The magnetization curve of the spin-(½, ½, 3/2) Heisenberg trimerized chain

Each cell n ∈ ℤ has spins aₙ, bₙ and cₙ of lengths ½, ½ and 3/2 (ħ = 1), and

H = H₀ − h Sᶻ_total, with H₀ = Σₙ [aₙ·bₙ + bₙ·cₙ + 0.5 cₙ·aₙ₊₁].

Bound M, the ground state's Sᶻ per cell, for h ≥ 0.

Bounds on energies, M and h are rounded outwards (lower ones down, upper ones up). Widths come from the printed bounds.

Let e(h) be the ground-state energy per cell. At h = 2.25, the translates of

K = 0.25 a₁·b₁ + 0.75 a₂·b₂ + b₁·c₁ + 0.5 c₁·a₂ − 0.25 aᶻ₁ − 2 aᶻ₂ − 1.75 bᶻ₁ − 0.5 bᶻ₂ − 2.25 cᶻ₁

add up to H. The lowest sectors of K begin at −4.271 for total Sᶻ = ½ (15 states), −4.619 for 3/2 (11), −4.609 for 5/2 (5) and −4.25 for 7/2 (1). So e(2.25) ≥ −4.619.

Below, L ≤ e comes in the same way from clusters of up to eight spins, with the best added operator that cancels between translates. These are separate certificates, which are not printed, and L(2.25) = −4.60704 improves on the bound from K. A matrix-product state with ⟨H₀⟩ ≤ ε and magnetization m (both rounded safely) gives e ≤ U = ε − hm, rounded up. Reversing all spins shows that M ≥ 0 for h > 0. A ground state at h is a trial state at h′, so (h′ − h)M ≤ U(h) − L(h′), and the best h′ on each side gives the last column. A cluster certificate proves M = 2.5 for h > 2.725.

h | ε | m | U | L | proved M
0 | −2.0233 | 0 | −2.0233 | −2.036 | within ±0.29
0.25 | −1.9622 | 0.5 | −2.0872 | −2.095 | 0.20 to 0.54
0.5 | −1.9318 | 0.5614 | −2.2125 | −2.2218 | 0.47 to 0.91
0.75 | −1.6404 | 1.0397 | −2.4201 | −2.438 | 0.79 to 1.25
1 | −1.23152 | 1.5 | −2.73152 | −2.73235 | 1.17 to 1.51
1.25 | −1.23152 | 1.5 | −3.10652 | −3.10715 | 1.4966 to 1.5006
1.5 | −1.23152 | 1.5 | −3.48152 | −3.48204 | 1.4983 to 1.5007
1.75 | −1.23152 | 1.5 | −3.85652 | −3.85704 | 1.4988 to 1.5011
2 | −1.23152 | 1.5 | −4.23152 | −4.23204 | 1.4991 to 1.5021
2.25 | −1.23152 | 1.5 | −4.60652 | −4.60704 | 1.499 to 1.536
2.5 | −0.7457 | 1.6957 | −4.9849 | −4.9905 | 1.51 to 2.07
2.75 | 1.375 | 2.5 | −5.5 | −5.5 | 2.5

The trial energy −1.23152 − 1.5h exceeds L(1) by at most 0.00083 and L(2.25) by at most 0.00052, so 1.5 − 0.00083/(h − 1) ≤ M ≤ 1.5 + 0.00052/(2.25 − h) in between. For 1.3125 ≤ h ≤ 1.9375, this keeps M within 1.4973 to 1.5017, where 3/2 is 3/5 of saturation. The trial state at h = 1 has, averaged over n, ⟨aᶻₙ⟩ = 0.395, ⟨bᶻₙ⟩ = −0.224, ⟨cᶻₙ⟩ = 1.329, ⟨aₙ·bₙ⟩ = −0.427, ⟨bₙ·cₙ⟩ = −1.022 and ⟨cₙ·aₙ₊₁⟩ = 0.436.

At h = 1.75, the rows 1 and 2.25 give (−2.73235 + 3.85652)/0.75 ≤ M ≤ (−3.85652 + 4.60704)/0.5. That interval depends on the cluster (a run of sites in the order a₁, b₁, c₁, a₂, …) as follows.

best of up to three clusters of each length, by the sum of both L | L(1) | L(2.25) | M(1.75) | width, as a part of saturation | time
a₁…a₂ | −2.78 | −4.669 | 1.43 to 1.63 | 8.0% | 0.1 s
c₁…a₃ | −2.754 | −4.629 | 1.470 to 1.545 | 3.0% | 0.2 s
b₁…a₃ | −2.7374 | −4.6123 | 1.492 to 1.512 | 0.80% | 0.4 s
c₁…c₃ | −2.7331 | −4.6079 | 1.4978 to 1.5028 | 0.20% | 5 s
first table (up to 8 spins) | −2.73235 | −4.60704 | 1.4988 to 1.5011 | 0.092% | 5 s

The rounded table can't prove an exactly flat plateau, but it limits how wide one can be. A state of magnetization M has ⟨H₀⟩ ≥ L + hM for every row of the first table. To be a ground state it must lie at or below every trial energy, which is possible only between the fields listed here for chosen values of M.

M | ⟨H₀⟩ ≥ | lowest h | highest h
1/2 | −1.97 | (−1.97 + 2.0233)/0.5 ≥ 0.10 | (−1.6404 + 1.97)/(1.0397 − 0.5) ≤ 0.62
3/2 | −1.23204 | (−1.23204 + 1.6404)/(1.5 − 1.0397) ≥ 0.88 | (−0.7457 + 1.23204)/(1.6957 − 1.5) ≤ 2.49